Extending a lower bound as orbitals are added: 6 electrons in 5 orbitals of selenoformaldehyde

Selenoformaldehyde (CH₂Se, SMILES C=[Se]). It lies in the yz plane. Bond lengths in Å: C–Se 1.74; C–H3 1.08. We keep 6 electrons in 5 localized RHF/def2-SVP orbitals, and freeze the other 36. Filled in the mean field: 1 = σ(C–H3), 2 = πx(C–Se), 3 = py(Se). Empty: 4 = πx*(C–Se), 5 = σ*(C–H3).

Let a_p and b_p remove an up and a down electron from orbital p, and E_pq = a_p†a_q + b_p†b_q. Then H = Σ h_pq E_pq + ½ Σ (pq|rs) (E_pq E_rs − δ_qr E_ps) is defined by these rounded integrals, with h_pq = h_qp and (pq|rs) = (qp|rs) = (rs|pq). Any others are set to zero. That can drop small repulsion integrals. With that and the rounding, this H is only a model of the active space. Energies are in millihartree.
h11 = −2534, h22 = −2044, h33 = −1859, h44 = −1938, h55 = −1616, h13 = 49, h15 = −167, h24 = −145, h35 = 33
(11|11) = 712, (11|22) = 325, (11|33) = 228, (11|44) = 398, (11|55) = 641, (22|22) = 378, (22|33) = 329, (22|44) = 381, (22|55) = 319, (33|33) = 423, (33|44) = 307, (33|55) = 228, (44|44) = 430, (44|55) = 390, (55|55) = 634
(12|12) = 14, (13|13) = 2, (14|14) = 28, (15|15) = 152, (23|23) = 15, (24|24) = 115, (25|25) = 8, (34|34) = 10, (35|35) = 5, (45|45) = 20
(11|13) = 13, (11|15) = 10, (11|24) = 129, (11|35) = −29, (22|13) = −7, (22|15) = 57, (22|24) = 13, (33|13) = −7, (33|15) = 26, (33|24) = −59, (33|35) = 17, (44|13) = −4, (44|15) = 87, (44|24) = 66, (44|35) = −5, (55|13) = 11, (55|15) = −7, (55|24) = 122, (55|35) = −30
(12|14) = 19, (12|23) = −2, (12|25) = 9, (12|45) = 14, (13|15) = −10, (14|25) = 13, (14|45) = 21, (15|24) = 40, (15|35) = 6, (23|34) = −12, (23|45) = −2, (24|35) = −15, (25|45) = 12

We have numbered the empty orbitals roughly in order of falling occupation, from a preliminary diagonalization of the whole active space. We begin with orbitals 1 to 4, dropping every term of H that has another, and then bring back orbital 5. H, E₀, the operators and the sums over orbitals always refer to the orbitals kept so far.

E₀ is the lowest energy of this finite-basis H for 6 electrons with total spin 0. ⟨H⟩ is linear in the moments γ_pq = ⟨E_pq⟩ and Γ(pq|rs) = ⟨E_pq E_rs⟩ − δ_qr γ_ps, the spin-free one- and two-electron reduced density matrices (RDMs). As H is real, we can take the state to be real, with γ_pq = γ_qp and Γ(pq|rs) = Γ(rs|pq) = Γ(qp|sr). Minimizing ⟨H⟩ over all values of the moments that meet a chosen set of necessary conditions is a semidefinite program, and gives a lower bound (the variational 2-RDM method, or bootstrap).

Our operators are the excitations E_pq, the triplet excitations M_pq = √6 b_p†a_q, the singlet pairs S_pq = b_q a_p + b_p a_q, the triplet pairs T_pq = √6 a_q a_p, the hole pairs S† and T†, and c_p = √2 a_p and c†. The square roots only clear fractions. Averaging a state over all directions of its spin leaves γ and Γ unchanged, so we always do so, for trial states too. Then γ and Γ determine the averages of our operators' products. Normal ordering gives
⟨E_pq†E_rs⟩ = δ_pr γ_qs + Γ(qp|rs)
⟨M_pq†M_rs⟩ = 3δ_pr γ_qs − Γ(qp|rs) − 2Γ(qs|rp)
⟨T_pq†T_rs⟩ = Γ(pr|qs) − Γ(ps|qr)
For holes, add 2δ_pq w_rs + 2δ_rs w_pq − δ_ps w_rq − δ_rq w_ps to each Γ(pq|rs), where w = δ − γ.

The N-representability conditions that we impose are:
- Sum rules, two for the number of electrons and one for the total spin: Σ γ_pp = 6, Σ_r Γ(pq|rr) = 5γ_pq and Σ_r Γ(pr|rq) = −γ_pq.
- Box bounds: 0 ≤ γ_pp ≤ 2, 0 ≤ Γ(pp|qq) ≤ 4, and any other γ is within ±1 and Γ within ±2.
- ⟨A†A⟩ ≥ 0 for each single operator A above.
- The square O†O has ⟨O†O⟩ ≥ 0 for every real combination O of the operators in a chosen basis, so that their moment matrix ⟨A†B⟩ is positive semidefinite. It has a block for each type of operator, and the constant 1 counts as type E. Complete blocks give the P (S, T), Q (S†, T†) and G (E, M) conditions. With only two holes, as at the start, Q alone would already be exact.

This H is small enough to diagonalize, so we do that first. To make a trial state, we take the main kets of the exact lowest state, and optimize and round their amplitudes. This trial state, which we don't normalize, gives an upper bound. In its kets, pq creates the singlet pair a_p†b_q† + a_q†b_p†, and pp creates a_p†b_p†.
ψ = 200|11 22 33⟩ − 49|11 33 44⟩ + 7|11 24 33⟩ − 4|22 33 44⟩ − 3|11 22 44⟩
Its energy is U ≈ −7923.987, and its correlation energy, counted from its first ket, is 29. The orbitals hold 2.00, 1.88, 2.00 and 0.12 electrons. By the gap we mean U minus the lower bound, and by a gain or loss a rise or fall of the lower bound. We also solve with complete blocks beforehand, and use that bound and E₀ to judge our progress and decide when to stop.

We start with the operators that act only within orbitals {1, 3} or {2, 4}:
Complete blocks: c, c†
Block E: 1, E11, E13, E22, E24, E31, E33, E42, E44
Block M: M11, M13, M22, M24, M31, M33, M42, M44
Block S: all but S12, S14, S23 and S34
Block S†: all but S12†, S14†, S23† and S34†
Block T: T13, T24
Block T†: T13†, T24†
The bound is then −7924.130.

At each step we look for single operators or small groups that would rule out the current minimizer, and shortlist them, mainly by cheap estimates that use ψ. We try each candidate by solving again, and keep the one that raises the bound most per operator. Those that we show or work through are picked afterwards: the winner, and a sample that favours large gains and violations. Choices are made before rounding, and ties or very near ties are broken arbitrarily. Gains, losses and computed bounds follow from the rounded gaps, so a very small gain or loss shows as zero. Moments, matrix entries, weights and other diagnostics are each rounded from unrounded values, so they can disagree in the last digits, or show as zero when small. Numbers are computed in floating point unless they are called proved. Proved bounds are rounded outwards, and the windows between them come from the printed numbers, as do percentages. By the minimizer we mean the optimal moments, taken near their analytic centre if they aren't unique.

We add nothing here, and accept this gap against the 0.013 that complete blocks would leave. We try removing each operator in turn, and drop 22 that add little. We keep these, with a gap of 0.144:
Block E: 1, E11, E22, E24, E31, E42, E44
Block M: M13, M22, M24, M31, M33, M42
Block S†: all but S12†, S14†, S23† and S34†

The sum-of-squares certificate for the conditions that we chose, rounded to rational numbers and verified in exact arithmetic, proves E₀ ≥ −7924.131.

With the trial state, we have proved −7924.131 ≤ E₀ ≤ −7923.986, a window of 0.145, or 0.50% of ψ's correlation energy. Our earlier diagonalization gave E₀ ≈ −7924.000, so the lower bound is off by 0.131 and the upper by 0.014.

Now bring back orbital 5, σ*(C–H3). That can lower E₀, so the last lower bound need not hold.

As before, we first diagonalize H, solve with complete blocks, and make a trial state:
ψ = 200|11 22 33⟩ − 49|11 33 44⟩ − 17|22 33 55⟩ + 7|11 24 33⟩ + 4|12 33 45⟩ − 4|22 33 44⟩ + 4|33 44 55⟩ + 2|11 24 35⟩ − 2|15 24 33⟩ + |13 22 55⟩ + |15 33 44⟩
Its energy is U ≈ −7940.297, and its correlation energy, counted from its first ket, is 45. The orbitals hold 1.98, 1.88, 2.00, 0.12 and 0.02 electrons.

With the basis that we have, the bound is −10975.

The dual solution is a certificate: it writes ⟨H⟩ as the bound plus nonnegative terms, such as weighted squares. A term's slack is its value in ψ, so the slacks add up to the gap and show where the bound, or ψ, falls short. In a tight certificate, an operator's square can therefore have a large weight only if the operator nearly annihilates ψ. A certificate's split into squares isn't unique, so squares that we quote in different places can come from different splits.

No operator in the basis acts on the new orbital yet. So for as long as box bounds account for over 30% of the gap, we try whole classes of operators that do, and keep the class that gains most per operator if it closes at least a fifth of the gap. The gap is 3035.
Slack in each block or other part of the certificate, leaving out any that rounds to zero: box bounds 3019, single operators 3, E 6, M 1, S† 6.
Terms with most slack, taking at most one from each block: 316(2 + Γ(24|55)) has 632; 152(2 + Γ(15|15)) has 279; 107(2 + Γ(15|44)) has 214.
The off-diagonal moments that lower the minimizer's energy most, relative to ψ, are Γ(24|55) = −2 (0.00 in ψ; coefficient 244 in ⟨H⟩, counting every term with this moment), Γ(15|44) = −2 (−0.01 in ψ; coefficient 174 in ⟨H⟩), Γ(15|15) = −2 (−0.17 in ψ; coefficient 152 in ⟨H⟩) and Γ(15|22) = −2 (0.00 in ψ; coefficient 114 in ⟨H⟩).
add | gain
E15, E25, E35, E45 | 1139
E15, E25, E35, E45, E51, E52, E53, E54, E55 | 2615
E51, E52, E53, E54 | 865
M15, M25, M35, M45 | 1031
M15, M25, M35, M45, M51, M52, M53, M54, M55 | 1898
M51, M52, M53, M54 | 488
S15, S25, S35, S45, S55 | 279
S15†, S25†, S35†, S45†, S55† | 1311
T15, T25, T35, T45 | 181
T15†, T25†, T35†, T45† | 58
We keep E15, E25, E35, E45, E51, E52, E53, E54 and E55.

The gap is 420.
Terms with most slack: 42(2 + Γ(14|54)) has 84; 28(2 + Γ(12|54)) has 56; 28(2 + Γ(12|45)) has 55.
Off the diagonal, the energy is lowered most by Γ(14|54) = −2 (0.00 in ψ; coefficient 42 in ⟨H⟩), Γ(14|45) = −2.00 (0.00 in ψ; coefficient 42 in ⟨H⟩) and Γ(12|54) = −2 (0.00 in ψ; coefficient 28 in ⟨H⟩).
add | gain
M15, M25, M35, M45 | 161
M15, M25, M35, M45, M51, M52, M53, M54, M55 | 173
M51, M52, M53, M54 | 78
S15, S25, S35, S45, S55 | 0
S15†, S25†, S35†, S45†, S55† | 231
T15, T25, T35, T45 | 0
T15†, T25†, T35†, T45† | 2
We keep S15†, S25†, S35†, S45† and S55†.

The gap is 189.1.
Slack by part: box bounds 175, single operators 3, E 5, M 1, S† 5.
Off the diagonal, the energy is lowered most by Γ(14|45) = −2 (0.00 in ψ; coefficient 42 in ⟨H⟩), Γ(12|54) = −1.99 (0.00 in ψ; coefficient 28 in ⟨H⟩) and Γ(12|45) = −2 (−0.03 in ψ; coefficient 28 in ⟨H⟩).
add | gain
M15, M25, M35, M45 | 157.9
M15, M25, M35, M45, M51, M52, M53, M54, M55 | 168.2
M51, M52, M53, M54 | 78.8
S15, S25, S35, S45, S55 | 0.1
T15, T25, T35, T45 | 0.1
T15†, T25†, T35†, T45† | 1.0
We keep M15, M25, M35 and M45.

The gap is 31.2.
add | gain
M51, M52, M53, M54 | 9.7
M51, M52, M53, M54, M55 | 10.3
S15, S25, S35, S45, S55 | 0.0
T15, T25, T35, T45 | 0.1
T15†, T25†, T35†, T45† | 0.4
We keep M51, M52, M53 and M54.

We try the classes once more, but the one that gains most per operator would close less than a fifth of the gap, so we leave it out.

In tables, O combines the new operators, and perhaps some already in the basis, so that its square has a negative average at the minimizer.

Step 1. The gap is 21.47. We try 28 candidates, and show 10.
Slack by part: box bounds 12.0, single operators 1.2, E 2.3, M 2.7, S† 3.3.
add | O | ⟨O†O⟩ | in ψ | gain
E12 | E12 + E45 | −4.0 | 0.03 | 4.84
E21 | E21 + E54 | −3.7 | 0.24 | 5.20
E23 | E23 − E54 | −3.8 | 0.24 | 7.67
E34 | E25 + E34 | −4.0 | <0.01 | 8.00
E32 | E32 − E45 | −4.0 | 0.02 | 8.00
E41 | E41 − E52 | −0.30 | 3.7 | 0.54
M34 | M25 + M34 | −4.0 | 0.01 | 7.96
T24, T35 | T24 − T35 | −7.9 | 0.06 | 7.88
T15†, T24† | T15† + T24† | −8.0 | <0.01 | 3.99
T24†, T35† | T24† − T35† | −8.0 | <0.01 | 7.98
We keep E34, which moves an electron from πx*(C–Se) to py(Se). Since E34 puts an electron into the nearly full py(Se), it nearly annihilates ψ, and its square averages to only 0.0002 there. The new certificate has E34 in the square of E25 + 0.65 E34 + 0.61 E45 + 0.16 E54 + …, with weight 3.1.

Step 2. The gap is 13.47. We try 27 candidates, and show 9.
Slack by part: box bounds 4.0, single operators 1.2, E 2.4, M 2.6, S† 3.3.
Terms with most slack: 2.0(2 − Γ(14|52)) has 4.0; the square of S15† + 0.43 S11† + 0.17 S33† + 0.1 S24† + … with weight 134 has 2.8.
(a) The minimizer has Γ(14|52) = 2 (0.00 in ψ; coefficient 26 in ⟨H⟩), γ44 = 0.14, γ55 = 0.03, Γ(14|41) = −0.13 and Γ(25|52) = −0.02. For O = E14 − E25,
⟨O†O⟩ = [γ44 + Γ(14|41)] + [γ55 + Γ(25|52)] − 2Γ(14|52) = 0.01 + 0.01 − 4.00 = −3.98, against less than 0.01 in ψ.
Adding E14 gains 5.49.
(b) The minimizer has Γ(12|54) = −2.00 (0.00 in ψ; coefficient 28 in ⟨H⟩), Γ(11|44) = 0.23 and Γ(22|55) = 0.04. For O = M14 − M25,
⟨O†O⟩ = [3γ44 − 2Γ(11|44) − Γ(14|41)] + [3γ55 − 2Γ(22|55) − Γ(25|52)] + 2[2Γ(12|54) + Γ(14|52)] = 0.09 + 0.03 − 4.00 = −3.88, against 0.01 in ψ.
Adding M14 gains 4.81.
Gains from other candidates: E12 → 4.86; E21 → 5.19; M12 → 4.52; M21 → 3.44; S15, S22 and S44 → 1.20; T15 and T24 → 3.99; T15† and T24† → 3.99.
We keep E14, which moves an electron from πx*(C–Se) to σ(C–H3). Since E14 puts an electron into the nearly full σ(C–H3), it nearly annihilates ψ, and its square averages to only 0.0017 there. The new certificate has E14 in the square of E14 + 0.77 E45 − 0.36 E34 + 0.1 E54 + …, with weight 23, and its cross terms with E14 supply 36 of the coefficient 42 of Γ(14|54) in ⟨H⟩.

Step 3. The gap is 7.98. We try 26 candidates.
Terms with most slack: the square of M15 − 0.1 M35 − 0.09 M51 + 0.08 M22 + … with weight 111 has 1.2; the square of S11† + 0.41 S33† + 0.11 S55† + 0.11 S44† + … with weight 70 has 1.1; the square of E45 + 0.5 E14 + 0.17 E54 + 0.05 E52 + … with weight 38 has 1.0.
Off the diagonal, the energy is lowered most by Γ(14|25) = −0.13 (−0.02 in ψ; coefficient 26 in ⟨H⟩), Γ(15|15) = −0.185 (−0.167 in ψ; coefficient 152 in ⟨H⟩), Γ(24|35) = 0.12 (0.04 in ψ; coefficient −30 in ⟨H⟩) and Γ(14|14) = −0.13 (−0.04 in ψ; coefficient 28 in ⟨H⟩).
As a check, we then solve for each operator not yet in block E, with these gains: E12 → 1.41; E13 → 0.31; E21 → 2.32; E23 → 0.00; E32 → 0.08; E33 → 0.00; E41 → 0.51; E43 → 0.13.
And for each not yet in block M: M11 → 0.65; M12 → 0.00; M14 → 0.08; M21 → 0.03; M23 → 0.01; M32 → 0.08; M34 → 0.02; M41 → 0.28; M43 → 0.05; M44 → 0.64; M55 → 0.66.
And for each not yet in block S†: S12† → 0.24; S14† → 0.44; S23† → 0.00; S34† → 0.00.
The best of these is also the best of our candidates. We keep E21, which moves an electron from σ(C–H3) to πx(C–Se). The new certificate has E21 in the square of E45 + 0.35 E21 + 0.19 E14 + 0.09 E54 + …, with weight 94, and its cross terms with E21 supply 6.1 of the coefficient 28 of Γ(12|54) in ⟨H⟩.

If a square averages to −v at the minimizer, forcing it up to zero should raise the bound by about kv²/2, where k is its stiffness. A new operator often gains more than that, since it allows other squares too. One extra solve gives the stiffness of every square: 1/k = gᵀ(∇²Φ)⁻¹g, where g is the gradient of that average with respect to the independent moments, and Φ = −μ Σ log det is the interior-point solver's barrier, summed over the blocks and scalar inequalities, at the central path's point with μ = gap/200. These estimates can be a poor guide, so we leave them out at steps where box bounds account for much of the gap, and out of a step's table, or its set of worked examples, if that has an estimate far above the gap.

Step 4. The gap is 5.66. We try 24 candidates, and show 10.
Terms with most slack: the square of E45 + 0.35 E21 + 0.22 E14 + 0.15 E25 + … with weight 90 has 1.3; the square of S11† + 0.42 S33† + 0.1 S55† + 0.1 S22† + … with weight 85 has 0.8; the square of M11 with weight 75 has 0.6.
(a) The minimizer has γ44 = 0.132 (0.119 in ψ) and Γ(14|32) = −0.014 (0.000 in ψ; coefficient 0 in ⟨H⟩). For A = T24† and B = T13†,
⟨A†A⟩ = 6 − 3γ22 − 3γ44 + Γ(22|44) − Γ(24|42) = 0
⟨A†B⟩ = Γ(12|34) − Γ(14|32) = 0.025, ⟨B†B⟩ = 6 − 3γ11 − 3γ33 + Γ(11|33) − Γ(13|31) = 0.014
So O = A − 0.8B has ⟨O†O⟩ = −0.031, against 0.0022 in ψ.
Adding T13† and T24† would give the enlarged matrix the lowest eigenvalue −0.019, whose eigenvector's square has stiffness 19, which suggests a gain of less than 0.01. They gain 0.01.
(b) The minimizer has Γ(12|21) = −1.849 (−1.863 in ψ; coefficient 14 in ⟨H⟩). For A = M11 and B = M22,
⟨A†A⟩ = 3γ11 − 3Γ(11|11) = 0
⟨A†B⟩ = −Γ(11|22) − 2Γ(12|21) = −0.020, ⟨B†B⟩ = 3γ22 − 3Γ(22|22) = 0.029
So O = A + 0.5B has ⟨O†O⟩ = −0.013, against 0.0053 in ψ.
Adding M11 would give eigenvalue −0.017 and stiffness 1400, so we expect 0.20. It gains 0.49.
Gains from other candidates: E32 → 0.12; E41 → 0.42; M14 and M41 → 0.08; M14, M41 and M43 → 0.13; M44 → 0.10; S14† → 0.02; S23† → 0.03; S23† and S34† → 0.41.
We keep M11, which flips the spin in σ(C–H3). The new certificate has M11 in the square of M11 + 0.18 M22 + 0.14 M15 + 0.09 M13 + …, with weight 90.

Step 5. The gap is 5.17. We try 25 candidates, and show 6.
Off the diagonal, the energy is lowered most by Γ(15|15) = −0.185 (−0.167 in ψ; coefficient 152 in ⟨H⟩), Γ(24|35) = 0.11 (0.04 in ψ; coefficient −30 in ⟨H⟩), Γ(15|22) = −0.020 (−0.003 in ψ; coefficient 114 in ⟨H⟩) and γ35 = −0.022 (0.001 in ψ; coefficient 66 in ⟨H⟩).
add | lowest eigenvector of the enlarged matrix | eigenvalue −v | eigenvector's square in ψ | k | kv²/2 | gain
E23 | 0.9 E45 + 0.3 E21 + 0.2 E34 − 0.1 E23 + … | −0.0023 | 0.012 | 9100 | 0.02 | 0.09
E41 | 0.7 E14 + 0.6 E25 − 0.4 E34 + 0.06 E41 + … | −0.0063 | 0.0067 | 8100 | 0.16 | 0.23
M14, M41 | 0.8 M25 + 0.5 M14 − 0.1 M54 − 0.06 M41 + … | −0.015 | 0.015 | 1700 | 0.19 | 0.24
M41 | M25 − 0.1 M54 + 0.08 M45 − 0.04 M41 + … | −0.0084 | 0.013 | 6100 | 0.22 | 0.14
M44 | 0.6 M44 + 0.5 M31 − 0.4 M24 − 0.2 M33 + … | −0.010 | 0.0043 | 910 | 0.05 | 0.18
S22, S44, S55 | 0.7 S44 + 0.7 S55 + 0.2 S22 | −0.029 | 0.021 | 230 | 0.10 | 0.09
We keep E41, which moves an electron from σ(C–H3) to πx*(C–Se).

Step 6. The gap is 4.94. We try 23 candidates, and show 8.
Slack by part: single operators 0.21, E 2.90, M 1.13, S† 0.70.
(a) The minimizer has Γ(44|44) = 0.121 (0.113 in ψ) and Γ(24|44) = −0.021 (−0.016 in ψ; coefficient 132 in ⟨H⟩). For A = M44, B = M24, C = M31 and D = M42,
⟨A†A⟩ = 3γ44 − 3Γ(44|44) = 0.012
⟨A†B⟩ = −3Γ(24|44) = 0.063, ⟨B†B⟩ = 3γ44 − 2Γ(22|44) − Γ(24|42) = 0.348
⟨A†C⟩ = −Γ(13|44) − 2Γ(14|43) = −0.008, ⟨B†C⟩ = −Γ(13|24) − 2Γ(14|23) = 0.002, ⟨C†C⟩ = 3γ11 − 2Γ(11|33) − Γ(13|31) = 0.004
⟨A†D⟩ = 3γ24 − 3Γ(24|44) = 0.202, ⟨B†D⟩ = −3Γ(24|24) = 1.375, ⟨C†D⟩ = −2Γ(12|43) − Γ(13|42) = −0.004, ⟨D†D⟩ = 3γ22 − 2Γ(22|44) − Γ(24|42) = 5.61
So O = A − 0.7B + 0.7C + 0.14D has ⟨O†O⟩ = −0.021, against 0.0077 in ψ.
Adding M44 would give eigenvalue −0.014 and stiffness 800, so we expect 0.08. It gains 0.26.
(b) The minimizer has Γ(22|55) = 0.037 (0.030 in ψ) and Γ(25|25) = −0.06 (0.00 in ψ; coefficient 8 in ⟨H⟩). For A = M25, B = M41 and C = M52,
⟨A†A⟩ = 3γ55 − 2Γ(22|55) − Γ(25|52) = 0.0101
⟨A†B⟩ = −Γ(14|25) − 2Γ(15|24) = 0.217, ⟨B†B⟩ = 3γ11 − 2Γ(11|44) − Γ(14|41) = 5.59
⟨A†C⟩ = −3Γ(25|25) = 0.176, ⟨B†C⟩ = −2Γ(12|54) − Γ(14|52) = 0.01, ⟨C†C⟩ = 3γ22 − 2Γ(22|55) − Γ(25|52) = 5.58
So O = A − 0.04B − 0.03C has ⟨O†O⟩ = −0.0038, against 0.0082 in ψ.
Adding M41 would give eigenvalue −0.0081 and stiffness 5400, so we expect 0.18. It gains 0.11.
Gains from other candidates: E12 → 0.14; M21 → 0.01; M55 → 0.26; S11, S24 and S55 → 0.17; S12† → 0.06; T15† and T24† → 0.18.
We keep M44, which flips the spin in πx*(C–Se). The new certificate has M44 in the square of M44 − 0.95 M24 + 0.95 M31 + 0.22 M42 + …, with weight 12, and its cross terms with M44 supply 51 of the coefficient 132 of Γ(24|44) in ⟨H⟩.

Step 7. The gap is 4.68. We try 39 candidates, and show 6.
add | eigenvector | −v | in ψ | k | kv²/2 | gain
M14, M34, M41, M43 | 0.7 M25 − 0.5 M34 + 0.4 M14 + 0.2 M45 + … | −0.023 | 0.022 | 360 | 0.10 | 0.20
M41, M43 | M25 + 0.1 M45 − 0.1 M54 − 0.04 M41 + … | −0.013 | 0.016 | 2500 | 0.21 | 0.12
S11, S22, S44, S55 | 0.7 S55 + 0.6 S44 + 0.2 S22 + 0.09 S11 | −0.064 | 0.0038 | 220 | 0.45 | 0.50
S22, S44, S55 | 0.7 S44 + 0.7 S55 + 0.2 S22 | −0.030 | 0.021 | 220 | 0.10 | 0.10
S12† | S12† + 0.07 S45† − 0.05 S25† | −0.0036 | 0.0012 | 6200 | 0.04 | 0.05
S23† | S23† − 0.04 S45† + 0.03 S25† | −0.0028 | 0.0016 | 6700 | 0.03 | 0.05
We keep S11, S22, S44 and S55. To see why S55 and S11 go together, note that S55|22 33 55⟩ = S11|11 22 33⟩. These kets have amplitudes −17 and 200 in ψ, so they cancel in S55 + 0.085 S11. Its square averages to 0.00027 in ψ, against 0.029 for S55 alone. The new certificate has S11 in the square of S55 + 0.22 S44 + 0.1 S11 + 0.06 S22, with weight 30.

With 32 operators added, the gap is 4.18. We stop here, and accept this gap against the 2.388 that complete blocks would leave. We try removing each operator in turn, and drop 9 that add little. We keep these, with a gap of 4.36:
Block E: all but E12, E13, E23, E31, E32, E33, E43 and E52
Block M: M11, M13, M15, M22, M24, M31, M33, M35, M42, M44, M51
Block S: S11, S22, S44, S55
Block S†: all but S12†, S14†, S23†, S25†, S34† and S45†

The sum-of-squares certificate for the conditions that we chose, rounded to rational numbers and verified in exact arithmetic, proves E₀ ≥ −7944.66. These are some of its main squares:
weight | operator | slack
347 | E15 + 0.14 E24 + 0.13 E44 + 0.1 E51 + … | 0.25
248 | E55 + 0.96 E11 + 0.58 E24 − 2.3 + … | 0.44
129 | S11† + 0.12 S13† − 0.11 S35† + 0.1 S55† + … | 0.32
39 | E24 + 0.65 E44 + 0.57 E22 − 1.33 + … | 0.13
28 | M24 − 0.61 M44 + 0.43 M15 − 0.24 M42 + … | 0.15
Note that E15|22 33 55⟩ = E51|11 22 33⟩. These kets have amplitudes −17 and 200 in ψ, so they cancel in E15 + 0.085 E51. Its square averages to 0.0032 in ψ, against 0.017 for E15 alone.

With the trial state, we have proved −7944.66 ≤ E₀ ≤ −7940.29, a window of 4.37, or 10% of ψ's correlation energy. Our earlier diagonalization gave E₀ ≈ −7940.66, so the lower bound is off by 4.00 and the upper by 0.37.

Here is a summary, with the gaps that complete blocks would leave, alone and with the T1 and T2 conditions (⟨O†O + OO†⟩ ≥ 0 for every cubic O):
orbitals | operators kept | gap | with P, Q and G | with T1 and T2 too
4 | 19 | 0.144 | 0.013 | 0.013
5 | 42 | 4.36 | 2.388 | 0.374